Torsional levels of 2-bromo-1,1-dichloroethane

Let φ be the Br–C–C–H dihedral angle of 2-bromo-1,1-dichloroethane (SMILES ClC(Cl)CBr). In cm⁻¹, on 2π-periodic functions,

H = −(d/dφ)F(d/dφ) + V, F = 0.466 − 0.008 cos φ − 0.118 cos 2φ + 0.028 cos 3φ + 0.018 cos 4φ,
V = 1348 − 597 cos φ − 324 cos 2φ + 1151 cos 3φ + 2 cos 4φ + 18 cos 5φ.

V was fitted to MP2/def2-TZVP energies along a relaxed scan (rms error 10 cm⁻¹), and F to the inverse reduced moment of inertia; the rounded numbers define H. Let E₀ < E₁ < … be the levels whose states are even in φ. Bound the ground level E₀ and the spacings above it, and find what they prove about the shape of 2-bromo-1,1-dichloroethane. All claims are about this model, not about experiment.

Bounds, including derived ones, the tabulated min U and any figure marked "at least" or "at most", are rounded outwards (lower ones down, upper ones up). Percentages come from the printed numbers.

Between 0° and 180°, V peaks at 0° (1598.0) and 120° (2949.5). The well at 53° has V = 0.108 and V″ = 9764.85, so its harmonic quantum is √(2·0.453394·9764.85) = 94.099 and its harmonic ground level 47.158. The well at 180° has V = 454.000 and V″ = 11476.0, so its harmonic quantum is √(2·0.346000·11476.0) = 89.114 and its harmonic ground level 498.557.

For any S(φ), Barta's inequality with exp S gives E₀ ≥ min U, where U = V − (FS′)′ − FS′². A cosine series S makes U a polynomial in cos φ, whose minimum is checked by Sturm's theorem.

S = 46 cos φ − 19 cos 2φ gives U ≈ 431.1 + 261.6 cos φ + 334.1 cos 2φ + 183.1 cos 3φ + 287.0 cos 4φ + 148.2 cos 5φ − 59.6 cos 6φ − 5.6 cos 7φ + 6.5 cos 8φ, with the minima 22.2 at 53°, 38.2 at 119° and 412 at 180°.

S = −7.693 cos φ + 10.93 cos 2φ − 13.73 cos 3φ gives a U with the minima 44.64 at 52°, 44.73 at 64° and 44.74 at 154°.

S = 33.498 cos φ − 18.4705 cos 2φ − 0.448 cos 3φ − 4.315 cos 4φ gives a U with the minima 46.426 at 50°, 46.427 at 58° and 46.455 at 156°.

cosines in S | best min U found | distance to the upper bound 46.989120, relative to the zero-point energy 46.9 | time
1 | 0.1 | 100% | 60 ms
2 | 22.2 | 53% | 100 ms
3 | 44.6 | 5.1% | 200 ms
4 | 46.42 | 1.2% | 200 ms
6 | 46.967 | 0.047% | 400 ms
8 | 46.9832 | 0.013% | 700 ms
12 | 46.989049 | 0.00015% | 1.3 s

Excited levels need another argument. Keep cos mφ for m ≤ M. Within the omitted waves H ≥ 0.346m², and only the first 5 of them couple back, so a finite matrix bounds every level from below. That floor passes E₅ only from m ≈ √(498.5/0.346) = 38.0. The upper ends are Ritz values, and the results after this table use M = 72. Rows that would repeat the one above are left out.

M | E₀ | E₅ | time
12 | [−320, 77] | [111, 1086] | 10 ms
24 | [−160, 48] | [266, 514] | 30 ms
36 | [46.9813, 46.9899] | [321, 499] | 40 ms
48 | [46.989119, 46.989120] | [462, 499] | 50 ms
60 | [46.989119, 46.989120] | [498.511924, 498.511925] | 80 ms

In this table Barta's bound with 4 cosines is passed at M = 36. The lowest harmonic level, 47.158, is too high by at least 0.16.

With E₁ in [139.9998, 139.9999], the spacing E₁ − E₀ is 93.010 to 93.011. The same truncation works in the other sector, where the bounds are subtracted before rounding. Among sin mφ, the lowest level is at most 2×10⁻⁸ above E₀. E₀ is about 1551.0 below the lowest peak, at 0°.

Which levels belong to the well at 180°? A Ritz vector's residual, over the certified distance to the neighbouring levels, bounds the error in any probability (Davis–Kahan), here by 3×10⁻⁶. The weights from 120° to 180°, with its symmetric images, are:

level | energy | weight
E₀ | [46.989119, 46.989120] | ≤ 0.001
E₁ | [139.9998, 139.9999] | ≤ 0.001
E₂ | [231.9041, 231.9042] | ≤ 0.001
E₃ | [322.6720, 322.6721] | ≤ 0.001
E₄ | [412.2704, 412.2705] | ≤ 0.001
E₅ | [498.511924, 498.511925] | ≥ 0.999

So E₅ is the first of these levels to lie mostly in that range, and it is below the well's rim, 2949.5. That conformer of 2-bromo-1,1-dichloroethane is 451.52 to 451.53 cm⁻¹ above the ground level. Against the well at 53°, the minima alone would say 453.89, and the harmonic levels 451.40.

Gaps and ratios use the printed bounds unless stated. Intermediate decimals and uncertified values are each rounded from full precision.